Sharing the kinetic energy among the terms of the potential 4r³ + r⁴ in four dimensions

In the continuum in four dimensions, H = −∇² + V(r) (ħ = 1, mass ½), with V(r) = 4r³ + r⁴. Bound the lowest level E for ℓ = 0, ℓ = 2 and ℓ = 4 by splitting H into two one-term problems. Errors, in brackets, are relative to the kinetic energy.

Bounds are rounded outwards (lower ones down, upper ones up), and the scaled levels ε are rounded down. Errors come from the printed numbers.

Give each term a share x of T = −∇². The lowest level of a sum is at least the sum of the lowest levels, which by scaling are 4^(2/5) x^(3/5) ε for 4r³ and x^(2/3) ε for r⁴. Each ε is the level for coefficients of unit size. It depends on λ, where the centrifugal term is (λ² − ¼)/r². Validated node counts bound ε from below. The best shares make ⟨T⟩ equal in the pieces' own ground states. Next, λ²/r² can have its own shares y, so that a piece's kinetic part is proportional to x(−d²/dr² − 1/(4r²)) + yλ²/r², and its own λ is λ√(y/x). The best y make the pieces agree on ⟨1/r²⟩ too. Moments are uncertified, as is a piece's slack, which is its energy in the true state minus its lowest level. Errors are measured from the middle of the true level's interval.

For ℓ = 0, λ = 1, and the true level has 9.16182 < E < 9.16183, ⟨T⟩ ≈ 5.64 and ⟨1/r²⟩ ≈ 2.67. With ε = 4.78991 and 5.39422, equal shares give 5.502 + 3.398, or E ≥ 8.90 (4.6%), and ⟨T⟩ ≈ 6.60 and 4.53. Shares 0.741 and 0.259 give 6.96694 + 2.19177, or E ≥ 9.1587 (0.055%), with ⟨T⟩ ≈ 5.64 and 5.64, and ⟨1/r²⟩ ≈ 2.69 and 2.60. With both kinds of share:
term | x | y | own λ | ε | level | ⟨1/r²⟩ | share of slack
4r³ | 0.73 | 0.754 | 1.0163 | 4.8347 | 6.96927 | 2.67 | 29%
r⁴ | 0.27 | 0.246 | 0.95452 | 5.24399 | 2.19064 | 2.67 | 71%
This sums to E ≥ 9.1599 (0.034%), so y removes 38% of the error. The radial function exp(−½(r/b)²) has ⟨H⟩ ≈ 2/b² + 13.2934b³ + 6b⁴. At b = 0.594 that is 5.6684 + 2.7861 + 0.7470, so E ≤ 9.202 (0.71%). The radial function exp(−½(r/b)^2.3) has ⟨H⟩ ≈ 2.567087/b² + 9.08822b³ + 3.53996b⁴. At b = 0.674 that is 5.65094 + 2.78265 + 0.73053, so E ≤ 9.1642 (0.042%).

For ℓ = 2, λ = 3, and the true level has 20.79063 < E < 20.79064, ⟨T⟩ ≈ 12.9 and ⟨1/r²⟩ ≈ 1.04. With ε = 10.6924 and 12.8431, equal shares give 12.282 + 8.091, or E ≥ 20.37 (3.3%), and ⟨T⟩ ≈ 14.7 and 10.8. Shares 0.704 and 0.296 give 15.08144 + 5.70424, or E ≥ 20.7856 (0.039%), with ⟨T⟩ ≈ 12.9 and 12.8, and ⟨1/r²⟩ ≈ 1.04 and 1.02. With both kinds of share:
term | x | y | own λ | ε | level | ⟨1/r²⟩
4r³ | 0.68 | 0.713 | 3.0719 | 10.9176 | 15.08192 | 1.04
r⁴ | 0.32 | 0.287 | 2.8411 | 12.1984 | 5.70693 | 1.04
This sums to E ≥ 20.7888 (0.014%), so y removes 64% of the error. The radial function r² exp(−½(r/b)^2.3) has ⟨H⟩ ≈ 5.521286/b² + 21.43824b³ + 10.3145b⁴. At b = 0.655 that is 12.86938 + 6.02439 + 1.89851, so E ≤ 20.7923 (0.013%).

For ℓ = 4, λ = 5, and the true level has 33.88443 < E < 33.88444, ⟨T⟩ ≈ 21.0 and ⟨1/r²⟩ ≈ 0.684. With ε = 17.2122 and 21.59, equal shares give 19.772 + 13.601, or E ≥ 33.37 (2.4%), and ⟨T⟩ ≈ 23.7 and 18.1. Shares 0.678 and 0.322 give 23.73549 + 10.14277, or E ≥ 33.8782 (0.030%), with ⟨T⟩ ≈ 21.0 and 21.0, and ⟨1/r²⟩ ≈ 0.688 and 0.677. With both kinds of share:
term | x | y | own λ | ε | level | ⟨1/r²⟩
4r³ | 0.65 | 0.685 | 5.1329 | 17.6623 | 23.74757 | 0.684
r⁴ | 0.35 | 0.315 | 4.7434 | 20.4075 | 10.13527 | 0.684
This sums to E ≥ 33.8828 (0.0078%), so y removes 74% of the error. The radial function r⁴ exp(−½(r/b)^2.3) has ⟨H⟩ ≈ 8.67612/b² + 35.77514b³ + 19.8331b⁴. At b = 0.643 that is 20.98474 + 9.51074 + 3.39027, so E ≤ 33.8858 (0.0065%).